⁶⁰Cu in the p3/2–f5/2–p1/2 shell model with a contact force

⁶⁰Cu is modelled as one proton and three neutrons outside an inert ⁵⁶Ni core, in the finite basis of the orbits 1p3/2, 0f5/2 and 1p1/2 at ε = 0, 0.8 and 1.1 MeV. They interact only through the contact force −C b³ δ(r₁ − r₂), for oscillator orbitals of length b, with C = 120 MeV for pairs of isospin 0 and 80 MeV for isospin 1. Bound the ground-state energy E, the lowest of 394 levels.

Bounds are rounded outwards (lower ones down, upper ones up). Gaps come from the printed numbers.

Diagonal elements of the interaction V, in MeV:
p3/2–p3/2, J = 0…3: −2.88, −2.59, −0.58, −2.59
p3/2–f5/2, J = 1…4: −2.96, −1.17, −0.61, −1.17 (T = 0) and 0, −0.19, 0, −0.63 (T = 1)
p3/2–p1/2, J = 1, 2: −4.32, −2.59 (T = 0) and 0, −1.15 (T = 1)
f5/2–f5/2, J = 0…5: −2.92, −2.38, −0.67, −1.33, −0.28, −2.08
f5/2–p1/2, J = 2, 3: −0.66, −1.64 (T = 0) and −0.66, 0 (T = 1)
p1/2–p1/2, J = 0, 1: −1.44, −2.16
Between J = 0 pairs in p3/2, f5/2, p1/2, V ≈ [−2.88, −1.34, −2.04; −1.34, −2.92, −0.95; −2.04, −0.95, −1.44].

Average over all determinants of protons (p3/2)¹, neutrons (p3/2)³. Pair counts times means of the unrounded V, isospin 0 then 1, are 1.875·(−2.593) + 4.125·(−0.960) for p3/2–p3/2. With Σε = 0, this centroid gives E ≤ −8.82.

H is the sum over 6 pairs of V + (ε₁ + ε₂)/3, whose lowest eigenvalues, with their (J, T), are at least −6.588 (1, 0), −5.095 (0, 1), −3.613 (1, 0) and −2.666 (3, 0). So E ≥ 6·(−6.588) ≥ −39.53. By Yang's bound one pair state holds at most 4·22/(2·24) = 11/6 pairs, so filling the multiplets gives E ≥ (11/2)·(−6.588) + (1/2)·(−5.095) ≥ −38.79.

Minimizing ⟨H⟩ over two-body density matrices that obey necessary conditions gives a lower bound. Coupled to good angular momentum, the matrix has 63 entries, with ⟨T²⟩ ≥ 2. D, Q and G require ⟨O†O⟩ ≥ 0 for O = aa, a†a† and a†a, and T1 and T2 require ⟨O†O + OO†⟩ ≥ 0 for a†a†a† and a†a†a, in blocks labelled by the rank and isospin of O. Where a row's optimum clearly violates a block not yet imposed, one is named. The last row gives up isospin averaging, to fix exactly Z = 1 valence proton.
conditions | blocks, largest size | E ≥ | gap | violated eigenvalue | time
D | 10, 5 | −33.56 | 432% | G(1, 0): −0.53 | 20 ms
DQ | 20, 5 | −33.56 | 432% | G(1, 0): −0.53 | 40 ms
DG | 22, 8 | −20.30 | 147% | T2(1/2, 1/2): −0.079 | 60 ms
DQG | 32, 8 | −20.30 | 147% | T2(1/2, 1/2): −0.079 | 80 ms
+T1 | 45, 22 | −20.30 | 147% | T2(1/2, 1/2): −0.079 | 0.1 s
+T2 | 60, 66 | −19.26 | 125% | – | 0.8 s
+sharp Z | 64, 130 | −15.87 | 52% | – | 18 s
From above, Hartree–Fock (0.1 s) gives −10.99 and diagonalization (394 states, 20 ms) gives −13.47. So −15.87 ≤ E ≤ −13.47 MeV, with the lower bound from the +sharp Z row, whose own certificate isn't printed. Gaps to that upper bound are shares of 4.65 MeV, the trial state's gain below the centroid.

In the trial state, the DQG certificate's squares make up its gap of 6.83 MeV (G 84%, D 16%). Of its 12 G blocks, these matter most. Listed, from unrounded values, are the lowest eigenvalue at the DQ optimum, the MeV lost if the block is dropped, its squares' value in the trial state, and the main transitions in its leading square.
block | eigenvalue | loss | value | transitions
(1, 0) | −0.53 | 6.0 | 5.02 | 63% f5/2→f5/2, 15% p1/2→p3/2, 8% p3/2→p1/2
(2, 0) | −0.18 | 0.14 | 0.16 | 52% f5/2→p1/2, 28% f5/2→p3/2, 13% p1/2→f5/2
(3, 0) | −0.18 | 0.085 | 0.05 | 84% f5/2→f5/2, 7% f5/2→p1/2, 6% f5/2→p3/2
(2, 1) | −0.02 | 0.035 | 0.47 | 44% p1/2→p3/2, 30% p3/2→p3/2, 26% p3/2→p1/2

The orbits' occupations (uncertified), and the number of pairs in the fullest J = 0 isotriplet, with I the total spin:
optimum | p3/2 | f5/2 | p1/2 | pairs | ⟨I²⟩
DQ | 2.25 | 0.82 | 0.93 | 4.00 | −28.6
DQG | 2.25 | 0.76 | 0.99 | 0.89 | 0.04
+T1 | 2.25 | 0.76 | 0.99 | 0.89 | 0.04
+T2 | 2.55 | 0.47 | 0.98 | 1.23 | 0.2
Hartree–Fock | 3.34 | 0.003 | 0.65 | 0.53 | 9.8
diagonalization | 3.10 | 0.11 | 0.79 | 0.80 | 6.0

With ⟨H⟩ ≤ −13.47 added, the last rung proves that the lowest state has, on average, 1.09 to 3.69 nucleons in p3/2, 0.00 to 2.10 in f5/2 and 0.05 to 2.16 in p1/2. So p3/2 holds at least 0.31 fewer than the 4 of simple filling.